⁹⁶Pd in the f5/2–p3/2–p1/2–g9/2 shell model with a Gaussian force, spin 0

⁹⁶Pd is modelled as 18 protons outside an inert ⁷⁸Ni core, in the finite basis of the orbits 0f5/2, 1p3/2, 1p1/2 and 0g9/2 at ε = 0, 1.1, 2.5 and 4 MeV. They interact only through the force v exp(−r₁₂²/b²), for oscillator orbitals of length b, with v = −24 MeV in spin singlets and 0 MeV in triplets. Bound E, the lowest of the 28 levels with spin I = 0 and either parity.

Bounds are rounded outwards (lower ones down, upper ones up). Gaps come from the printed numbers, and each set of other percentages is rounded to sum to 100%, counting any unlisted rest.

Some diagonal elements of the interaction V, in MeV:
p3/2–p3/2, J = 0, 2: −1.47, −0.47
p3/2–p1/2, J = 1, 2: 0, −0.94
p3/2–g9/2, J = 3…6: −0.77, −0.12, −0.30, 0
p1/2–p1/2, J = 0: −0.74
p1/2–g9/2, J = 4, 5: −0.04, −0.45
g9/2–g9/2, J = 0, 2, 4, 6, 8: −1.33, −0.65, −0.33, −0.20, −0.15
Between J = 0 pairs in f5/2, p3/2, p1/2, g9/2, V ≈ [−1.19, −0.46, −0.32, −1.11; −0.46, −1.47, −1.04, −0.55; −0.32, −1.04, −0.74, −0.39; −1.11, −0.55, −0.39, −1.33].

Average over all determinants of (f5/2)⁶ (p3/2)⁴ (p1/2)² (g9/2)⁶. Pair counts times means of the unrounded V are 15·(−0.3604) for f5/2–f5/2, 24·(−0.3098) for f5/2–p3/2, 12·(−0.2842) for f5/2–p1/2, 36·(−0.3662) for f5/2–g9/2, 6·(−0.6356) for p3/2–p3/2, 8·(−0.5847) for p3/2–p1/2, 24·(−0.2438) for p3/2–g9/2, 1·(−0.7375) for p1/2–p1/2, 12·(−0.2663) for p1/2–g9/2 and 15·(−0.2813) for g9/2–g9/2. With Σε = 33.4, this centroid, taken without regard to spin, is −18.53.

H is the sum over 153 pairs of V + (ε₁ + ε₂)/17, whose lowest eigenvalues are at least −2.957 (J = 0⁺), −1.616 (J = 2⁺), −1.233 (J = 0⁺), −0.903 (J = 7⁻), −0.753 (J = 4⁺), −0.716 (J = 2⁺), −0.561 (J = 5⁻), −0.508 (J = 3⁻), −0.341 (J = 2⁺) and −0.163 (J = 4⁺). So E ≥ 153·(−2.957) ≥ −452.43. By Yang's bound one pair state holds at most 18·6/(2·22) = 27/11 pairs, so filling the multiplets gives E ≥ (27/11)·(−2.957) + (135/11)·(−1.616) + (27/11)·(−1.233) + (405/11)·(−0.903) + (243/11)·(−0.753) + (135/11)·(−0.716) + 27·(−0.561) + (189/11)·(−0.508) + (135/11)·(−0.341) + (90/11)·(−0.163) ≥ −118.18.

Minimizing ⟨H⟩ over two-body density matrices that obey necessary conditions gives a lower bound. Coupled to good angular momentum, the matrix has 65 entries, with ⟨I²⟩ = 0. D, Q and G require ⟨O†O⟩ ≥ 0 for O = aa, a†a† and a†a, and T1 and T2 require ⟨O†O + OO†⟩ ≥ 0 for a†a†a† and a†a†a, in blocks labelled by the rank and parity of O. Where a row's optimum clearly violates a block not yet imposed, one is named.
conditions | blocks, largest size | E ≥ | gap | violated eigenvalue | time
D | 13, 6 | −339.8009 | 16414% | G(1⁺): −28 | 30 ms
DQ | 26, 6 | −24.3151 | 197% | G(3⁺): −0.40 | 30 ms
DG | 29, 9 | −20.8202 | 18% | Q(2⁺): −0.062 | 80 ms
DQG | 42, 9 | −20.5168 | 2.1% | T2(3/2⁺): −0.090 | 90 ms
+T1 | 63, 16 | −20.5167 | 2.1% | T2(3/2⁺): −0.086 | 0.2 s
+T2 | 88, 50 | −20.4802 | 0.24% | – | 1 s
From above, seniority 0 (9 states, 5 ms) gives −20.4650 and diagonalization in the better parity sector (365 states, 70 ms) gives −20.4755. So −20.4802 ≤ E ≤ −20.4755 MeV, with the lower bound from the +T2 row, whose own certificate isn't printed. Gaps to that upper bound are shares of 1.9455 MeV, the trial state's gain below the centroid.

In the trial state, the DQG certificate's squares make up its gap of 0.0413 MeV (Q 75%, G 25%). Of its 16 G blocks, these matter most. Listed, from unrounded values, are the lowest eigenvalue at the DQ optimum, the MeV lost if the block is dropped, its squares' value in the trial state, and the main transitions in its leading square (where that is well determined).
block | eigenvalue | loss | value | transitions
(1⁺) | −0.29 | 0.078 | <0.001 | –
(2⁻) | −0.10 | 0.054 | 0.004 | 98% g9/2→f5/2
(4⁻) | −0.24 | 0.015 | 0.001 | 35% g9/2→p3/2, 32% g9/2→p1/2, 31% g9/2→f5/2
(3⁻) | −0.17 | 0.015 | 0.002 | 62% g9/2→p3/2, 36% g9/2→f5/2
(3⁺) | −0.40 | 0.013 | 0.002 | 41% g9/2→g9/2, 32% f5/2→f5/2, 12% p3/2→p3/2
(5⁻) | −0.24 | 0.0061 | <0.001 | 57% g9/2→f5/2, 21% g9/2→p1/2, 20% g9/2→p3/2

The orbits' occupations (uncertified), and the number of pairs in the fullest J = 0 state:
optimum | f5/2 | p3/2 | p1/2 | g9/2 | pairs
DQ | 5.75 | 3.67 | 1.71 | 6.86 | 4.28
DQG | 5.95 | 3.97 | 1.97 | 6.10 | 1.87
+T1 | 5.95 | 3.97 | 1.97 | 6.10 | 1.87
+T2 | 5.95 | 3.97 | 1.97 | 6.10 | 1.88
seniority 0 | 5.95 | 3.97 | 1.97 | 6.10 | 1.88
diagonalization | 5.95 | 3.97 | 1.97 | 6.10 | 1.88

The lowest level of each of these spins, with the same H, has these two lower bounds and upper bound:
I | DQG | +T2 | E ≤
0 | −20.52 | −20.49 | −20.47
2 | −20.46 | −20.41 | −19.62
4 | −20.30 | −20.19 | −19.25
6 | −20.04 | −19.84 | −19.13
8 | −19.67 | −19.35 | −19.07
10 | −19.13 | −18.74 | −18.32
Above the I = 0 level, I = 2 lies at 0.06 to 0.87, I = 4 lies at 0.28 to 1.24 and I = 6 lies at 0.63 to 1.36 MeV, and I = 8 and 10 lie above it too.